Band bottom of a body-centred tetragonal array of antidots with space group I4̄2d

A particle in the infinite continuum has H = −∇²/(4π²) + V. The cell is spanned by perpendicular vectors of lengths 1, 1 and 0.8, with the extra translation (1/2, 1/2, 1/2). With centres in fractional coordinates, V = 4 in balls of radius 0.14 centred at (1/4, 1/4, 1/8), (1/4, 1/4, 5/8), (1/4, 3/4, 3/8) and (1/4, 3/4, 7/8); V = 4 in balls of radius 0.1 centred at (0, 0, 0) and (0, 1/2, 1/4); and V = 0 elsewhere. Bound its least energy E₀.

Bounds are rounded outwards (lower ones down, upper ones up), and each term in a sum's upper bound is rounded up. Percentage widths come from the printed numbers.

The balls fill f = 8×(4π/3)×0.14³/0.8 ≈ 0.11494 and 4×(4π/3)×0.1³/0.8 ≈ 0.020944 of the cell. So ⟨V⟩ ≈ 0.54354, its variance is σ² ≈ 1.879, and 0 ≤ E₀ ≤ 0.544. Wave vectors are listed in the reciprocal basis, so exp(2πi G·r) is periodic for integers G = (h, j, l) with h + j + l even, and |G|² = h² + j² + 1.5625l². The ground state is periodic, and every wave but the constant has kinetic energy t = |G|² ≥ 2. Temple's bound is ⟨V⟩ − σ²/(2 − ⟨V⟩) ≥ −0.75, no better than min V. Capping all those t at 2 lowers H to 2 + V minus 2 times the projector on the constant. So E is a lower bound if 2 + V − E is positive, with harmonic mean at least 2. At E = 0.187 that mean is 1/(0.11494/5.813 + 0.020944/5.813 + 0.864116/1.813) ≈ 2.00001.

The Fourier coefficients are V(G) = Σ V f F S, where F = 3(sin x − x cos x)/x³ at x = 2π|G| × radius, and S is the mean of exp(−2πi G·r) over the centres. Let w sum |V(G)|² over a set of equivalent G, so that by Parseval the w total σ². Among the first shells, it vanishes for (1, 1, 0), (0, 0, 2) and (3, 1, 0). Off the constant, H ≥ t, so by the Schur complement any E below 2 with Σ w/(t − E) ≤ ⟨V⟩ − E is a lower bound. Try E = 0.278, with F and w calculated from unrounded values:

G | count | t | x | F | S | w | w/(t − 0.278) ≤
(1, 0, 1) | 8 | 2.5625 | 1.41, 1.01 | 0.815, 0.902 | 0, 0.5 − 0.5i | 0.0229 | 0.0101
(2, 0, 0) | 4 | 4 | 1.76, 1.26 | 0.723, 0.851 | −1, 1 | 0.2726 | 0.0733
(2, 1, 1) | 16 | 6.5625 | 2.25, 1.61 | 0.576, 0.764 | 0, 0.5 + 0.5i | 0.0328 | 0.0053
(2, 2, 0) | 4 | 8 | 2.49, 1.78 | 0.503, 0.718 | 1, 1 | 0.3399 | 0.0441
(1, 1, 2) | 8 | 8.25 | 2.53, 1.80 | 0.491, 0.710 | i, 1 | 0.4362 | 0.0548

The remaining 0.7746, or 41% of σ², has t ≥ 10.25 and adds at most 0.0777. The total, 0.2653, is under ⟨V⟩ − E ≥ 0.2655, so E₀ ≥ 0.278, which beats 0.187.

Now keep all waves below t = Λ, and write [g] for a function's matrix in them. Schur's bound subtracts ([V²] − [V]²)/(Λ − E) from [V]. Capping the kinetic energy at Λ replaces [V] by [1/(Λ + V − E)]⁻¹ − Λ + E, since a positive g is at least [1/g]⁻¹. Either way, E is a lower bound if t plus that matrix has no eigenvalue below E.

waves | Λ | Ritz (upper) | Schur | capped | width/(⟨V⟩ − E₀) | time
1 | 2 | 0.55 | −0.29 | 0.18 | 248% | 3 ms
17 | 6.25 | 0.48 | 0.25 | 0.33 | 101% | 4 ms
47 | 10 | 0.407 | 0.354 | 0.363 | 30% | 8 ms
167 | 22.25 | 0.399 | 0.381 | 0.383 | 11% | 65 ms
369 | 38.6 | 0.3965 | 0.3885 | 0.3890 | 5.0% | 0.5 s
995 | 72 | 0.3946 | 0.3916 | 0.3917 | 1.9% | 8.5 s

So 0.3917 ≤ E₀ ≤ 0.3946. The table's percentages take ⟨V⟩ − E₀ as 0.14894. From 167 waves on, the width falls about as Λ^−1.5. The Ritz state has kinetic energy 0.11, and 5.7% and 1.4% of its weight in the two sets of balls, which fill 11% and 2.1%.

Second-order perturbation theory has Σw/t ≈ 0.0089 + 0.0682 + 0.0050 + 0.0425 + 0.0529, plus at most 0.0756. Its energy, in [0.290, 0.367], is provably too low.

At other strengths:

V scaled by | ⟨V⟩ | capped, one wave | E₀ from 369 waves
−1 | −0.544 | −2.445 | [−0.841, −0.822]
0.25 | 0.136 | 0.093 | [0.1238, 0.1245]
1 | 0.544 | 0.187 | [0.3890, 0.3965]
4 | 2.174 | 0.244 | [0.824, 0.876]